Ternary alloy on the fcc lattice: how to share the energy among clusters

The infinite fcc lattice consists of the integer points (x, y, z) with x + y + z even, with metric R² = x² + y² + z². Each site holds an atom X, Y or Z. An X or Y has the energy −μ, and a pair of them has V, labelled by its symmetry class and species. Z has no energy.

class | R² | example | pairs per site
1 | 2 | (0,0,0) to (1,1,0) | 6

Bound the ground-state energy per site, E₀, for (V₁_XX, V₁_YY, V₁_XY, μ_X, μ_Y) = (6, 6, 2, 9, 12), (5, 2, 1, 22, 17) and (8, 4, 1, 33, 4).

With θ and P the fractions of sites and of ordered pairs that hold those species, the energy per site is E = 6V₁_XX P₁_XX + 6V₁_YY P₁_YY + 12V₁_XY P₁_XY − μ_X θ_X − μ_Y θ_Y. If a cluster's energy ε averages to E over its symmetry images, then E₀ ≥ min ε. Equal shares divide each coefficient by the number of such terms in the cluster. Optimized shares, from a linear program, move weight between terms that are congruent under the lattice's symmetries. Consistent marginals also allow differences of congruent products that are not in H, which average to zero too. Every bound is checked exactly on all states. The clusters need not be nested, and a site's letter also stands for its value.

sites | cluster | terms in θ_X, θ_Y, P₁_XX, P₁_YY, P₁_XY | states up to symmetry
4 | a (0,0,0), b (1,1,0), c (1,0,1), d (0,1,1) | 4, 4, 6, 6, 12 | 15
6 | a (1,0,−1), b (1,−1,0), c (0,0,0), d (2,0,0), e (1,1,0), f (1,0,1) | 6, 6, 12, 12, 24 | 56
7 | a (0,1,−1), b (1,2,−1), c (0,0,0), d (1,1,0), e (2,2,0), f (1,0,1), g (2,1,1) | 7, 7, 12, 12, 24 | 276
8 | a (0,0,0), b (2,2,0), c (1,0,1), d (0,1,1), e (2,1,1), f (1,2,1), g (0,0,2), k (2,2,2) | 8, 8, 12, 12, 24 | 1053

The 4-site cluster can be checked by hand. The table below lists its states up to symmetry, with their sums of the terms in θ_X, θ_Y, P₁_XX, P₁_YY, P₁_XY, and their energies.
For (6, 6, 2, 9, 12), equal shares for (θ_X, θ_Y, P₁_XX, P₁_YY, P₁_XY) are (−9/4, −3, 6, 6, 2), which gives ε₁ ≥ −13/4.
For (5, 2, 1, 22, 17), equal shares are (−11/2, −17/4, 5, 2, 1), which gives ε₂ ≥ −10.
For (8, 4, 1, 33, 4), equal shares are (−33/4, −1, 8, 4, 1), which gives ε₃ ≥ −17/2.

abcd | sums of its terms | 4ε₁ | 4ε₂ | 4ε₃
ZZZZ | 0, 0, 0, 0, 0 | 0 | 0 | 0
ZZZX | 1, 0, 0, 0, 0 | −9 | −22 | −33
ZZZY | 0, 1, 0, 0, 0 | −12 | −17 | −4
ZZXX | 2, 0, 1, 0, 0 | 6 | −24 | −34
ZZXY | 1, 1, 0, 0, 1 | −13 | −35 | −33
ZZYY | 0, 2, 0, 1, 0 | 0 | −26 | 8
ZXXX | 3, 0, 3, 0, 0 | 45 | −6 | −3
ZXXY | 2, 1, 1, 0, 2 | 10 | −33 | −30
ZXYY | 1, 2, 0, 1, 2 | 7 | −40 | −17
ZYYY | 0, 3, 0, 3, 0 | 36 | −27 | 36
XXXX | 4, 0, 6, 0, 0 | 108 | 32 | 60
XXXY | 3, 1, 3, 0, 3 | 57 | −11 | 5
XXYY | 2, 2, 1, 1, 4 | 38 | −34 | −10
XYYY | 1, 3, 0, 3, 3 | 51 | −37 | 15
YYYY | 0, 4, 0, 6, 0 | 96 | −20 | 80

For (6, 6, 2, 9, 12), take species Y at (0,0,0); species X at (1,1,0); otherwise species Z, with periods (2,0,0), (0,2,0), (0,0,2) (4-site cell). Its moments (θ_X, θ_Y, P₁_XX, P₁_YY, P₁_XY) are (1/4, 1/4, 0, 0, 1/12), so E₀ ≤ −13/4. The table gives a lowest state of each cluster under equal shares, and its lower bounds. Gaps, in brackets, are relative to the ordering energy (a uniformly random configuration’s energy minus this one’s), 11/3 + 13/4 = 83/12. Consistent marginals gain nothing over optimized shares on these clusters. An entry “same” repeats the bound to its left.

sites | lowest state | equal | optimized
4 | ZZXY | −13/4 | same
6 | ZZYYZZ | −4 (11%) | same
7 | ZYYZZZY | −36/7 (27%) | −4 (11%)
8 | YYZZZZYY | −6 (40%) | −4 (11%)

So E₀ = −13/4. On 7 sites equal shares pick ZYYZZZY, which, averaged over the cluster's symmetries, gives ⟨dʸ⟩ = 0 but ⟨aʸ⟩ = 1/2 (aˣ is 1 if a holds X, and otherwise 0), although these are congruent.

For (5, 2, 1, 22, 17), take species X at (0,0,0); species Z at (1,0,1); otherwise species Y, with periods (2,0,0), (0,2,0), (0,0,2) (4-site cell). Its moments are (1/4, 1/2, 0, 1/6, 1/6), so E₀ ≤ −10. Gaps, in brackets, are relative to the ordering energy, −7 + 10 = 3. Consistent marginals gain nothing over optimized shares on these clusters.

sites | lowest state | equal | optimized
4 | ZXYY | −10 | same
6 | ZXYYXZ | −11 (33%) | same
7 | XYYZXXY | −96/7 (124%) | −11 (33%)
8 | XXZYYZXX | −53/4 (108%) | −11 (33%)

So E₀ = −10. On 7 sites equal shares pick XYYZXXY, which gives ⟨aˣdʸ⟩ = 0 but ⟨aʸbˣ⟩ = 1/2.

For (8, 4, 1, 33, 4), take species X where y ≡ 0 mod 2; otherwise species Z (2-site cell). Its moments are (1/2, 0, 1/6, 0, 0), so E₀ ≤ −17/2. Gaps, in brackets, are relative to the ordering energy, −3 + 17/2 = 11/2. Consistent marginals gain nothing over optimized shares on these clusters.

sites | lowest state | equal | optimized
4 | ZZXX | −17/2 | same
6 | ZZXXZZ | −11 (45%) | same
7 | ZXXZZZX | −99/7 (103%) | −11 (45%)
8 | XXZZZZXX | −33/2 (145%) | −11 (45%)

So E₀ = −17/2. On 7 sites equal shares pick ZXXZZZX, which gives ⟨dˣ⟩ = 0 but ⟨aˣ⟩ = 1/2.

The linear programs for the two largest clusters took 0.1 s on 7 sites and 0.4 s on 8 sites.